He⁺ in a spherical cavity with a harmonic potential: Temple and Lehmann bounds

In atomic units, H = −½∇² − 2/r + 8r² acts in the 3D continuum region r < 0.5, with ψ = 0 at r = 0.5. Enclose E, the lowest level with ℓ = 1. Levels are counted within that sector.

Bounds, including intermediate ones, are rounded outwards (lower ones down, upper ones up). Gaps and percentages come from the printed numbers.

If E < ρ ≤ E₂, the second level, then (H − E)(H − ρ) ≥ 0. That gives Temple's E ≥ ⟨H⟩ − variance/(ρ − ⟨H⟩) whenever ⟨H⟩ < ρ. The term 8r² is at least 0. Removing the wall at r = 0.5 lowers every level, to the Coulomb level n = 1 + 2 = 3, so E₂ ≥ −2²/(2·3²) ≥ −0.2223. A share 0.065 of the kinetic energy holds −2/r above its level n = 2, −0.5/0.065. The other 0.935 sees the empty cavity, whose second level exceeds 119.3, so E₂ ≥ 0.935·119.3 − 0.5/0.065 ≥ 103.8. The tangent 2/r ≤ (11/32)/r² + 32/11 turns the empty cavity's Bessel order 3/2 into 5/4. That function's second positive zero exceeds 7.372, so E₂ ≥ 7.372²/0.5 − 32/11 ≥ 105.7. Rounding down, take ρ = 105.

Put r = ½x and write the radial function as r f(x). On 0 < x < 1,
  Hf = [−2x f″ − 8f′ − (4 − 2x³)f]/x.
The measure is x⁴ dx, and f needs f(1) = 0. The first three basis functions are
  f₁ = 1 − x,  Hf₁ = 4/x + 4 + 2x² − 2x³
  f₂ = x − x²,  Hf₂ = −8/x + 16 + 4x + 2x³ − 2x⁴
  f₃ = x² − x³,  Hf₃ = −20 + 32x + 4x² + 2x⁴ − 2x⁵
i, j | ⟨fᵢ, fⱼ⟩ | ⟨fᵢ, Hfⱼ⟩ | ⟨Hfᵢ, Hfⱼ⟩
1, 1 | 1/105 | 43/126 | 8518/495
1, 2 | 1/168 | 59/252 | 8198/495
2, 2 | 1/252 | 263/1386 | 298082/15015
1, 3 | 1/252 | 169/990 | 147332/9009
2, 3 | 1/360 | 533/3465 | 960956/45045
3, 3 | 1/495 | 12079/90090 | 1093328/45045

Alone, f₁ has ⟨H⟩ = 215/6 ≈ 35.83 and variance 522.8. Subtracting 522.8/69.17 ≈ 7.56 gives E ≥ 28.27.
The 2×2 secular equation 33ε² − 5228ε + 138900 = 0 has roots 33.765 and 124.66 (rounded up), so E ≤ 33.765. Lehmann's vector, which maximizes the Temple bound, is near
  f = 3f₁ − 2f₂ = 3 − 5x + 2x²,
  Hf = 28/x − 20 − 8x + 6x² − 10x³ + 4x⁴,
with ⟨H⟩ = 7075/209 ≈ 33.8517 and variance 32.58. Subtracting 32.58/71.15 ≈ 0.4579 gives E ≥ 33.393.
The 3×3 secular equation ε³ − 425.3986ε² + 44749.59ε − 1.061826e6 ≈ 0 has roots 33.629, 113.45 and 278.33 (rounded up), so E ≤ 33.629. Lehmann's vector is near
  f = 7f₁ + 3f₂ − 6f₃ = 7 − 4x − 9x² + 6x³,
  Hf = 4/x + 196 − 180x − 10x² − 8x³ − 18x⁴ + 12x⁵,
with ⟨H⟩ = 238073/7059 ≈ 33.726 and variance 9.943. Subtracting 9.943/71.27 ≈ 0.140 gives E ≥ 33.586.

More polynomials close the gap, which is given relative to Δ = E₂ − E ≈ 77.0:
functions | Ritz upper | Temple with Ritz's vector | Lehmann lower | gap/Δ | seconds
1 | 35.9 | 28.2 | 28.2 | 0.10 | 0.001
2 | 33.77 | 33.23 | 33.39 | 0.0049 | 0.002
3 | 33.629 | 33.497 | 33.587 | 5.5e-4 | 0.003
4 | 33.61794 | 33.61612 | 33.61699 | 1.2e-5 | 0.004
6 | 33.61779361 | 33.61779253 | 33.61779294 | 8.7e-9 | 0.008

The lower bound that each floor gives, with three functions (the last is min Hψ/ψ for a polynomial with one node):
floor | ρ | Lehmann
free atom | −0.2223 | no bound
shared kinetic energy | 103.8 | 33.5853
inverse-square tangent | 105.7 | 33.5892
local energy | 110.5 | 33.6008
At ρ = 105, raising the lower bound from 33.587 to 33.61779294 closes 73% of the 3-function gap.

The sector's lowest level of H + g/r is concave in g, with slope ⟨1/r⟩. Local-energy bounds put it above 37.395 at g = 1, above 29.792 at g = −1 and below 33.618 at g = 0. The two chords give 3.777 ≤ ⟨1/r⟩ ≤ 3.826.